Weighted clusters for the spin-1/2 J–Q model on a bond-depleted face-centred cubic lattice, J = (1, 0.6, 0.3), Q = 2

Spins 1/2 sit on an infinite face-centred cubic lattice with 1/3 of its bonds removed. Its 3D cell has four sites (A1, A2, B1, B2), and B1(0,1,0) is B1 shifted by (0,1,0) cells. Each cell's 16 bonds form three symmetry classes:
class 1, J₁ = 1: A1–B1, A1–B1(0,1,0), A1–B2, A1–B2(−1,0,0), A2–B1, A2–B1(0,1,0), A2–B2, A2–B2(−1,0,0) (making sheets)
class 2, J₂ = 0.6: A1–A2(0,0,−1), A1–A2(−1,0,−1), A1–A2(0,1,−1), A1–A2(−1,1,−1) (making sheets)
class 3, J₃ = 0.3: B1–B2, B1–B2(−1,0,0), B1–B2(0,−1,0), B1–B2(−1,−1,0) (making sheets)
H = Σ J Sᵢ·Sⱼ − Q Σ R counts each bond once, with Q = 2 and ħ = 1. Each cell has a term R on the ring B1–B2(−1,0,0)–B1(0,1,0)–B2. On a ring 1–2–3–4, R = Π₁₂Π₃₄ + Π₁₄Π₂₃, with the singlet projector Πᵢⱼ = 1/4 − Sᵢ·Sⱼ. Bound the ground-state energy per site, e.

Bounds are rounded outwards (lower ones down, upper ones up), and a tiny safety margin can shift even round values. Unless stated otherwise, gaps and percentages come from the printed numbers.

Let c₁, c₂, c₃ be the means of ⟨S·S⟩ over each class and r that of ⟨R⟩ over the rings. Then e = 2c₁ + 0.6 c₂ + 0.3 c₃ − 0.5 r. One bond has S·S = −3/4, 1/4 at total spin 0, 1, with levels −0.75, 0.25 in class 1; −0.45, 0.15 in class 2; −0.225, 0.075 in class 3. R lies between 0 and 3/2. Term by term, e ≥ −2 × 0.75 − 0.45 − 0.225 − (1/4) × 3 = −2.9250.

Any state bounds e from above. These repeat a unit along the given cell vectors, perhaps with commuting or disjoint gates on top, so that interval arithmetic can evaluate them on the infinite lattice.
optimized unit | repeated by | e ≤
eight unentangled spins | (1,0,0) (1,−1,2) (0,1,0) | −0.5786
one 16-site cluster | (1,1,0) (1,−1,0) (0,1,−2) | −0.6727
one 16-site cluster joined by four 4-site gates | (1,0,0) (1,−2,2) (0,2,0) | −0.7069

For Anderson's cluster bound, spread one cell's total couplings, 8 for c₁, 2.4 for c₂, 1.2 for c₃ and −2 for r, over the matching terms in a cluster, to make an operator W. Averaged over its symmetry copies, ⟨W⟩ = 4e in the ground state, so e ≥ λ/4 for its lowest eigenvalue λ. The weights can be tuned, and other terms added with weights that cancel over equivalent places, since neither changes that average. These are five of 37 clusters tried with tuned weights, each the best trade-off of bound and simplicity in its size range, except IV, picked as a weaker contrast:
I, a triangle with five of its 15 neighbours: A2, B1, B2, A1(1,−1,1), B1(0,1,0), B2(−1,0,0), A2(1,0,0), A2(0,−1,0)
II, a square with six of its 19 neighbours: A1, B1, A1(0,−1,0), A2(0,0,−1), B2, B2(0,−1,0), B2(−1,0,0), B2(−1,−1,0), B1(0,1,0), B1(0,−1,0)
III, B1 with its eight neighbours and four further sites: B1, A1(0,−1,0), B2(0,−1,0), B2(−1,−1,0), A2(0,−1,0), B1(0,−1,0), A1, B2, B2(−1,0,0), A2, B1(0,1,0), A1(0,−1,1), A1(1,−1,1)
IV, A1 with its eight neighbours and four further sites: A1, B1, B2, B1(0,1,0), B2(−1,0,0), A2(0,0,−1), A2(−1,0,−1), A2(0,1,−1), A2(−1,1,−1), B1(0,1,−1), B2(−1,0,−1), B1(−1,1,−1), B2(−1,1,−1)
V, B1 with its eight neighbours and six further sites: B1, A1, A2, A1(0,−1,0), A2(0,−1,0), B1(0,1,0), B1(0,−1,0), B2, B2(−1,0,0), B2(0,−1,0), B2(−1,−1,0), A2(0,0,−1), A1(0,−1,1), A2(−1,0,−1), A1(1,−1,1)

The table has certified lower bounds on e, with the number of free weights in brackets. The gap is from a row's best bound to the best trial state's energy, relative to 0.6444, that state's depth below the infinite-temperature energy −0.0625.
cluster | sites | bonds by class | equal weights | tuned weights | added pair terms | added four-site terms | gap | seconds
I | 8 | 6+3+4 | −1.1953 | −1.1501 (5) | −1.1501 (6) | −1.1501 (24) | 69% | 0.3
II | 10 | 8+2+8 | −1.0914 | −1.0178 (6) | −1.0023 (12) | −0.9884 (116) | 44% | 3
III | 13 | 16+4+8 | −1.0485 | −0.9628 (6) | −0.9371 (13) | not run | 36% | 1
IV | 13 | 12+4+8 | −1.5635 | −1.1251 (2) | −1.1251 (3) | −1.1251 (11) | 65% | 0.9
V | 15 | 16+8+8 | −1.0243 | −0.9541 (3) | −0.9318 (7) | not run | 35% | 6
On V, tuned weights close 22% of the gap from −1.0243 and added pair terms 7.0%. The 10 sites of II beat the 13 of IV by 0.1367.

Number the sites of V from 1 to 15. Each row's terms share its weight evenly.
for | terms | equal weight | mean in a ground state of that W | tuned weight
c₁ | 1–2, 1–3, 1–4, 1–5 | 2 | 0.044 | 3.5
c₁ | 2–6, 3–6, 4–7, 5–7 | 2 | 0.060 | 1.2
c₁ | 2–8, 2–9, 3–8, 3–9, 4–10, 4–11, 5–10, 5–11 | 4 | −0.122 | 3.3
c₂ | 2–12, 2–14, 3–13, 3–15, 4–12, 4–14, 5–13, 5–15 | 2.4 | −0.462 | 2.4
c₃ | 1–8, 1–9, 1–10, 1–11 | 0.6 | −0.329 | 2.3
c₃ | 6–8, 6–9, 7–10, 7–11 | 0.6 | −0.500 | −1.1
r | 1–9–6–8, 7–11–1–10 | −2 | 1.106 | −2
Equal weights let c₁ be −0.122 on 2–8 but 0.060 on the equivalent 2–6. Tuning gives these two terms the weights 0.41 and 0.30, and both means become −0.102 in a mixture of the tuned W's lowest states. For total Sᶻ = 1/2, 3/2, 5/2, 7/2, 9/2, W's lowest levels are −3.8170, −3.8166, −3.4623, −3.2602, −2.4423, and no other sector goes below the least of them. With these rounded weights, interval Cholesky factorization proves W ≥ −3.8170, so e ≥ −0.9543. The table's −0.9541 comes from a separate certificate, with the weights tuned to seven decimals.

That optimum still tells apart operators that the lattice makes equivalent. Added terms equalize the sets (a), (b) and (c) in turn, each the best of up to four tried, using three of the four further free weights.
set | added terms | mean just before its turn | weight
(a) | S·S on 1–6, 1–7 | 0.169 | −0.92
(a) | S·S on 8–9, 10–11 | 0.250 | 0.92
(b) | S·S on 2–4, 3–5 | 0.217 | −0.67
(b) | S·S on 12–14, 13–15 | 0.250 | 0.67
(c) | S·S on 1–12, 1–13, 1–14, 1–15 | 0.080 | 0.37
(c) | S·S on 8–12, 8–15, 9–13, 9–14, 10–12, 10–15, 11–13, 11–14 | 0.045 | −0.37
The seven earlier weights are now 3.87, 0.86, 3.27, 2.4, 2.56, −1.36, −2. With this rounding, W ≥ −3.7302, so e ≥ −0.9326, a gain of 0.0217. With unrounded weights, the three steps bring 73%, 22% and 5% of the gain. The table's −0.9318 comes from a separate certificate, with all seven free weights tuned to seven decimals.

The best lower bound is the table's entry for V with added pair terms, whose certificate isn't printed. So −0.9318 ≤ e ≤ −0.7069, which is 0.1283 to 0.3532 below the unentangled state's −0.5786. Diagonalizing 20 sites with periods (2,−1,0) (1,0,1) (0,2,−1) gives an uncertified −0.7625.
uncertified mean | optimum of cluster V | best trial state | difference × coefficient in e
c₁ | −0.0963 | −0.3278 | −0.4630
c₂ | −0.4249 | −0.1914 | 0.1401
c₃ | −0.2562 | 0.2156 | 0.1415
r | 0.8145 | 0.0024 | 0.4061
The last column adds up to 0.2247, which differs from cluster V's gap of 0.2249 owing to rounding.

Retuning cluster III, without added terms, at other values of Q gives these bounds, beside its uncertified means:
Q | e ≥ | c₁ | c₂ | c₃ | r
0.5 | −0.7882 | −0.34 | −0.30 | 0.23 | 0.002
1 | −0.7890 | −0.33 | −0.30 | 0.21 | 0.03
1.5 | −0.8616 | −0.13 | −0.40 | −0.21 | 0.78
2.5 | −1.0699 | −0.09 | −0.45 | −0.28 | 0.87
3 | −1.1807 | −0.07 | −0.46 | −0.30 | 0.90
4 | −1.4070 | −0.06 | −0.46 | −0.31 | 0.91
Used as a trial state at another Q, the original ground state has energy e + (−0.25 r)(Q − 2), which can't be below that row's bound. Since e ≤ −0.7069, Q = 4 gives r ≤ (−1.4070 + 0.7069)/(−0.5) ≤ 1.401.